Intermediate Hamiltonians for an ion with a frozen exponential core

In the continuum in three dimensions, H = −½∇² + V(r) in atomic units, with V(r) = −3/r − 2(1/r + 3)e^(−6r). Bound the lowest level E with ℓ = 2 and with ℓ = 3, by splitting off a solvable Coulomb Hamiltonian H₀ and projecting the rest on N functions. Errors, in brackets, are relative to the binding energy.

Bounds are rounded outwards (lower ones down, upper ones up), and the Sturmians' κ and Z in the safe direction. Errors come from the printed numbers.

Write H = H₀ + W with W > 0. By Cauchy–Schwarz, W ≥ Σ|i⟩(B⁻¹)ᵢⱼ⟨j| for any N functions, where Bᵢⱼ = ⟨i|1/W|j⟩. Bazley takes H₀'s lowest eigenstates, so the levels are bounded below by those of an N×N matrix, but capped at the first level of H₀ that is left out. Ritz's upper bound uses ⟨i|W|j⟩ in place of B⁻¹. Integrals and eigenvalues are enclosed in interval arithmetic, and errors are measured from the middle of a validated node count's interval. The tables give that matrix's lowest eigenvalue, the cap, and the resulting bounds.

For ℓ = 2, −0.50054576 < E < −0.50054575, and the next level is between −0.281559 and −0.281558. The base potential −5/r leaves W = 2/r + (−2/r − 6)e^(−6r). H₀'s levels begin −25/18, −25/32 and −0.5, and its first two reduced radial functions are r³e^(−5r/3) and (1 − 5r/12)r³e^(−5r/4). In the first, ⟨1/W⟩ ≈ 1.051034, whose inverse 0.951444 replaces ⟨W⟩ = 58207155/52706752 ≈ 1.10436. For N = 2, with normalized functions, B ≈ [[1.05103, −0.337626], [−0.337626, 2.10049]] and B⁻¹ ≈ [[1.00325, 0.161259], [0.161259, 0.502000]].
N | matrix's lowest | cap | lower | Ritz | lower, next level
1 | −0.4374 | −25/32 | −0.782 (56%) | −0.284 (43%) | −0.782 (178%)
2 | −0.50225 | −0.5 | −0.5023 (0.35%) | −0.4985 (0.41%) | −0.500 (78%)
3 | −0.50225 | −25/72 | −0.5023 (0.35%) | −0.4985 (0.41%) | −0.348 (24%)
4 | −0.50223 | −25/98 | −0.5023 (0.35%) | −0.4987 (0.37%) | −0.28256 (0.36%)
6 | −0.50218 | −25/162 | −0.5022 (0.33%) | −0.4990 (0.31%) | −0.28256 (0.36%)
The cap sets the lower bound on E at N = 1.

The deeper base −8.9/r, tuned for N = 6, has the levels −7921/1800, −2.4753125 and −1.5842. In its lowest state, ⟨1/W⟩ ≈ 0.200744, whose inverse 4.98147 replaces ⟨W⟩ ≈ 5.75949. For N = 2, with normalized functions, B ≈ [[0.200744, −0.0639811], [−0.0639811, 0.400211]] and B⁻¹ ≈ [[5.24892, 0.839136], [0.839136, 2.63283]].
N | matrix's lowest | cap | lower | Ritz | lower, next level
1 | 0.581 | −2.4753125 | −2.48 (395%) | 1.36 (372%) | −2.48 (781%)
2 | −0.4045 | −1.5842 | −1.59 (218%) | −0.354 (29%) | −1.59 (465%)
3 | −0.49651 | −7921/7200 | −1.101 (120%) | −0.4931 (1.5%) | −1.101 (291%)
4 | −0.5005716 | −7921/9800 | −0.809 (62%) | −0.500450 (0.019%) | −0.809 (187%)
6 | −0.5005901 | −0.488951 | −0.500591 (0.0090%) | −0.500491 (0.011%) | −0.489 (74%)
The cap sets the lower bound on E at N = 1, 2, 3 and 4.

Bound Coulomb states are not complete, but the Sturmians Sₙ, which are r³ e^(−κr) times Laguerre polynomials orthonormal in the weight 1/r, are. With a base −Z/r, they make H₀ + ½κ² diagonal, with entries κ(n + 3) − Z for n = 0, 1, …. Projecting W on Sₙ/r then proves E ≥ −½κ² if that diagonal plus B⁻¹ is positive, and no omitted entry is negative. Any Z ≥ 5 keeps W positive, and Z is taken about as large as the omitted entries allow. The Ritz column uses its own κ, at which −½κ² is its result, with a safety margin of 0.00002%. For N = 1, κ = 1.25 and Z = 5 give the entries −1.25 and 0, and B⁻¹ ≈ 1.99563 lifts the first to 0.75. For N = 2, κ = 1.00057 and Z = 5 give the entries −1.99829, −0.99772 and 0.00285. Then B ≈ [[0.5004266506, 0.0007619583572], [0.0007619583572, 0.5013924739]], and the sum [[9.4765×10⁻⁶, −0.0030368], [−0.0030368, 0.99673]] has determinant 2.2×10⁻⁷.
N | κ | Z | lower | Sturmian Ritz | time
1 | 1.25 | 5 | −0.782 (56%) | −0.500530 (0.0031%) | 80 ms
2 | 1.00057 | 5 | −0.500571 (0.0050%) | −0.500532 (0.0027%) | 0.2 s
3 | 1.000557 | 6 | −0.500558 (0.0024%) | −0.500535 (0.0021%) | 0.3 s
4 | 1.0005512 | 7 | −0.5005514 (0.0011%) | −0.5005375 (0.0016%) | 0.4 s
6 | 1.0005473 | 9 | −0.5005475 (0.00035%) | −0.5005411 (0.00093%) | 0.7 s
From below, two Sturmians beat the best result with six bound states.

For ℓ = 3, −0.281254054 < E < −0.281254053, and the next level is between −0.1800034 and −0.1800033. With the base −5/r, H₀'s levels begin −25/32, −0.5 and −25/72, and its first two reduced radial functions are r⁴e^(−5r/4) and (1 − r/4)r⁴e^(−r). In the first, ⟨1/W⟩ ≈ 1.80004, whose inverse 0.555543 replaces ⟨W⟩ ≈ 0.624866. For N = 2, with normalized functions, B ≈ [[1.80004, −0.531584], [−0.531584, 3.15003]] and B⁻¹ ≈ [[0.584682, 0.0986681], [0.0986681, 0.334108]].
N | matrix's lowest | cap | lower | Ritz | lower, next level
1 | −0.2257 | −0.5 | −0.500 (78%) | −0.156 (45%) | −0.500 (178%)
2 | −0.281083 | −25/72 | −0.348 (24%) | −0.28027 (0.35%) | −0.348 (93%)
3 | −0.281375 | −25/98 | −0.28138 (0.045%) | −0.28108 (0.062%) | −0.256 (42%)
4 | −0.281375 | −25/128 | −0.28138 (0.045%) | −0.28109 (0.058%) | −0.196 (8.9%)
6 | −0.281374 | −1/8 | −0.28138 (0.045%) | −0.28110 (0.055%) | −0.180101 (0.054%)
The cap sets the lower bound on E at N = 1 and 2.

The deeper base −7.4/r, tuned for N = 6, has the levels −1.71125, −1.0952 and −1369/1800. In its lowest state, ⟨1/W⟩ ≈ 0.552893, whose inverse 1.80867 replaces ⟨W⟩ ≈ 2.03356. For N = 2, with normalized functions, B ≈ [[0.552893, −0.163219], [−0.163219, 0.967489]] and B⁻¹ ≈ [[1.90347, 0.321122], [0.321122, 1.08778]].
N | matrix's lowest | cap | lower | Ritz | lower, next level
1 | 0.0974 | −1.0952 | −1.096 (290%) | 0.323 (215%) | −1.096 (509%)
2 | −0.2439 | −1369/1800 | −0.761 (171%) | −0.224 (20%) | −0.761 (323%)
3 | −0.27961 | −1369/2450 | −0.559 (99%) | −0.2782 (1.1%) | −0.559 (211%)
4 | −0.28125044 | −0.4278125 | −0.428 (52%) | −0.281232 (0.0078%) | −0.428 (138%)
6 | −0.28125749 | −0.2738 | −0.2812575 (0.0012%) | −0.2812491 (0.0018%) | −0.274 (52%)
The cap sets the lower bound on E at N = 1, 2, 3 and 4.

With Sturmians, the entries are κ(n + 4) − Z. For N = 1, κ = 1 and Z = 5 give the entries −1 and 0, and B⁻¹ ≈ 1.99987 lifts the first to 1.0. For N = 2, κ = 0.834 and Z = 5 give the entries −1.664, −0.83 and 0.004. Then B ≈ [[0.5000106, 0.00002283445], [0.00002283445, 0.5000499]], and the sum [[0.335958, −0.0000913267], [−0.0000913267, 1.16980]] has determinant 0.39.
N | κ | Z | lower | Sturmian Ritz | time
1 | 1 | 5 | −0.500 (78%) | −0.281253975 (0.000028%) | 80 ms
2 | 0.834 | 5 | −0.348 (24%) | −0.281253975 (0.000028%) | 0.2 s
3 | 0.750005468 | 5.25 | −0.281254102 (0.000017%) | −0.281253975 (0.000028%) | 0.3 s
From below, three Sturmians beat the best result with six bound states.